Moment hierarchy for the spin-1 Heisenberg model on a partly diamond-decorated square-octagon lattice, J = (−0.2, 1, 1)

Spins 1 sit on the infinite square-octagon lattice with each bond of one kind replaced by a bonded pair of sites, each joined to both its ends. Its 2D cell has eight sites (A1 to A4, B1 to B4), and A4(−1,0) is A4 shifted by (−1,0) cells. Each cell's 14 bonds form three symmetry classes:
class 1, J₁ = −0.2: A1–A3, A1–A4(−1,0), A2–A3(0,−1), A2–A4(−1,−1) (original bonds, making squares)
class 2, J₂ = 1: A1–B1, A1–B3, A2–B1, A2–B3, A3–B2, A3–B4, A4–B2, A4–B4 (making squares)
class 3, J₃ = 1: B1–B3, B2–B4 (making dimers)
H = Σ J Sᵢ·Sⱼ counts each bond once, with ħ = 1. Bound the ground-state energy per site, e.

Bounds and proved ranges are rounded outwards (lower ends down, upper ends up), and a tiny safety margin can shift even round values. Gaps and percentages come from the printed numbers.

Let c₁, c₂, c₃ be the means of ⟨S·S⟩ over each class. Then e = −0.1 c₁ + c₂ + 0.25 c₃. Squares give a first bound. Their four-spin terms cancel by S×S = iS, and an unbonded pair is given its extreme S·S.
Let S be B1's spin, and L₂ the sum over A1, A2 and L₃ the spin of B3. For U = −2S − L₂ − L₃ + iS×(L₂ + L₃) and V = 2 + S·(L₂ + L₃),
  0 ≤ U†·U + V² = 12 + 9S·L₂ + 9S·L₃ + 3L₂² + 6L₂·L₃ + 3L₃².
On average S·L₂ = 2c₂, S·L₃ = c₃, L₂² ≤ 6, L₂·L₃ = 2c₂ and L₃² = 2, so 30c₂ + 9c₃ ≥ −36.
Multiplying by 1/30 gives e ≥ −1.2 + R, with the remainder R = −0.1 c₁ − 0.05 c₃. Since c₁ ≤ 1 and c₃ ≤ 1, R ≥ −0.15. So e ≥ −1.3500.

Any state bounds e from above. These repeat a unit along the given cell vectors, perhaps with commuting or disjoint gates on top, so that interval arithmetic can evaluate them on the infinite lattice.
optimized unit | repeated by | e ≤
eight unentangled spins | (1,0) (0,1) | −0.85 + 10⁻⁶
eight spins with 14 commuting gates exp(−iθSᶻSᶻ), one a bond, in local axes | (1,0) (0,1) | −1.1051
two 8-site clusters | (1,0) (0,2) | −1.2524
one 8-site cluster joined by one 3-site gate | (1,0) (0,1) | −1.2524

The matrix ⟨P†Q⟩ over any list of operators is positive semidefinite in every state. A ground state averaged over symmetries keeps its energy, so entries can be equated under translations and 16 point operations, and many vanish or coincide by spin symmetries and time reversal. Optimizing over the remaining entries, or moments, is a semidefinite program, whose dual certificate is verified in interval arithmetic. Lists are centred on A1 and B1, with 1 included, and reach is the sum of an operator's sites' distances from the centre, in bonds. For example, with A1, A3, B1 as sites 0 to 2, the matrix's real part, summed over components, includes
P \ Q | S₀ | S₁ | S₂ | iS₀×S₁ | iS₀×S₂
S₀ | 2 | c₁ | c₂ | −c₁ | −c₂
S₁ | c₁ | 2 | ⟨S₁·S₂⟩ | c₁ | 0
S₂ | c₂ | ⟨S₁·S₂⟩ | 2 | 0 | c₂
iS₀×S₁ | −c₁ | c₁ | 0 | 4 − c₁ − ⟨(S₀·S₁)²⟩ | 2⟨S₁·S₂⟩ − Re⟨(S₀·S₁)(S₀·S₂)⟩
iS₀×S₂ | −c₂ | 0 | c₂ | 2⟨S₁·S₂⟩ − Re⟨(S₀·S₁)(S₀·S₂)⟩ | 4 − c₂ − ⟨(S₀·S₂)²⟩

rung | operators added (how many at each centre) | moments | e ≥ | relative gap to −1.2524 | uncertified c₁, c₂, c₃ | seconds
1 | Sᵢ to reach 1 (5+4) | 6 | −1.7001 | 36% | 2.00, −2.00, 1.99 | <0.1
2 | Sᵢ to reach 6 (59+56) | 97 | −1.7001 | 36% | 2.00, −2.00, 2.00 | <0.1
3 | Sᵢ·Sⱼ on bonds to reach 8 (38+39) | 196 | −1.7001 | 36% | 2.00, −2.00, 1.99 | 0.2
4 | Sᵢ×Sⱼ on bonds to reach 8 (38+39) | 366 | −1.2698 | 1.4% | 0.41, −1.45, 0.90 | 0.3
5 | rank-2 SᵢSⱼ on bonds to reach 8 (38+39) | 366 | −1.2698 | 1.4% | 0.41, −1.45, 0.90 | 0.3
6 | products of spins two steps apart to reach 4 (75+63) | 812 | −1.2651 | 1.0% | 0.32, −1.47, 0.94 | 1
7 | three-spin products to reach 4 (64+48) | 1356 | −1.2625 | 0.81% | 0.27, −1.48, 0.99 | 3
8 | Sᵢ to reach 8 (97+94); Sᵢ·Sⱼ on bonds to reach 10 (63+51); Sᵢ×Sⱼ on bonds to reach 16 (152+151); rank-2 SᵢSⱼ on bonds to reach 10 (63+51); products of spins two steps apart to reach 8 (198+177); three-spin products to reach 7 (144+112) | 4465 | −1.2617 | 0.74% | 0.25, −1.48, 0.99 | 79
Rank 2 is the symmetric traceless part of the tensor product, and pairs two steps apart get all three products. Three-spin products live on connected triples, as Sᵢ(Sⱼ·Sₖ) and Sᵢ·(Sⱼ×Sₖ). The levels of a bond require −c₁ ≥ −1, but rungs 1, 2 and 3 have −2.00, −2.00 and −2.00. Rung 4 has −0.41.

Starting from rung 7's −1.2625, each group of operators is either dropped or extended by one shell, and the extensions' gains were used to choose rung 8:
operators | e ≥ if dropped | next reach (how many) | moments | e ≥ if extended
Sᵢ | −1.2659 | 7 (75+78) | 1504 | −1.2625
Sᵢ·Sⱼ on bonds | −1.2635 | 9 (58+51) | 1434 | −1.2625
Sᵢ×Sⱼ on bonds | −1.2701 | 9 (58+51) | 1507 | −1.2623
rank-2 SᵢSⱼ on bonds | −1.2626 | 9 (58+51) | 1585 | −1.2625
products of spins two steps apart | −1.2640 | 6 (120+123) | 1655 | −1.2625
three-spin products | −1.2651 | 5 (88+56) | 1551 | −1.2625
Dropping Sᵢ×Sⱼ on bonds costs most, 0.0076 or 75% of that rung's gap. Of the extensions that were run, that of Sᵢ×Sⱼ on bonds gains most, 0.0002 or 2.0% of that rung's gap.

Rung 8 raises the −1.3500 worked out above to −1.2617, with a separate certificate that isn't printed. So −1.2617 ≤ e ≤ −1.2524, which is 0.4024 to 0.4117 below the unentangled state's −0.85. Diagonalizing 8 sites with periods (1,0) (0,1) gives an uncertified −1.2765, which the lower bound rules out for the infinite lattice. Minimizing and maximizing a mean under rung 7 and e ≤ −1.2524 bounds it too.
symmetry-averaged mean | rung 8, uncertified | best trial state | proved range
c₁ | 0.250 | 0.048 | 0.025 to 0.528
c₂ | −1.484 | −1.498 | −1.500 to −1.369
c₃ | 0.988 | 1.000 | ≥ 0.631
S·S on A1–A2 (2 steps) | 0.995 | not run | ≥ 0.945
S·S on A1–A2(0,1) (2 steps) | 0.130 | not run | −0.264 to 0.525
S·S on A1–A4 (3 steps) | 0.201 | not run | −0.020 to 0.491
S·S on A1–B1(0,1) (3 steps) | −0.120 | not run | not run
S·S on A1–B2(0,−1) (4 steps) | −0.182 | not run | not run

At other values of J₁, rung 7 and a state with commuting gates, its repeating unit and angles chosen afresh for each row, give these bounds, beside the rung's uncertified means:
J₁ | e ≥ | e ≤ | relative gap | c₁ | c₂ | c₃ | S·S on A1–A2
−0.8 | −1.4445 | −1.3507 | 6.9% | 0.79 | −1.32 | 0.75 | 0.98
−0.6 | −1.3697 | −1.2664 | 8.2% | 0.71 | −1.36 | 0.81 | 0.99
−0.4 | −1.3054 | −1.1844 | 10% | 0.56 | −1.41 | 0.88 | 0.99
0 | −1.2501 | −1.0289 | 21% | 0.00 | −1.50 | 1.00 | 1.00
0.2 | −1.2649 | −1.1084 | 14% | −0.35 | −1.45 | 0.90 | 0.99
0.6 | −1.3991 | −1.2919 | 8.3% | −0.89 | −1.26 | 0.51 | 0.95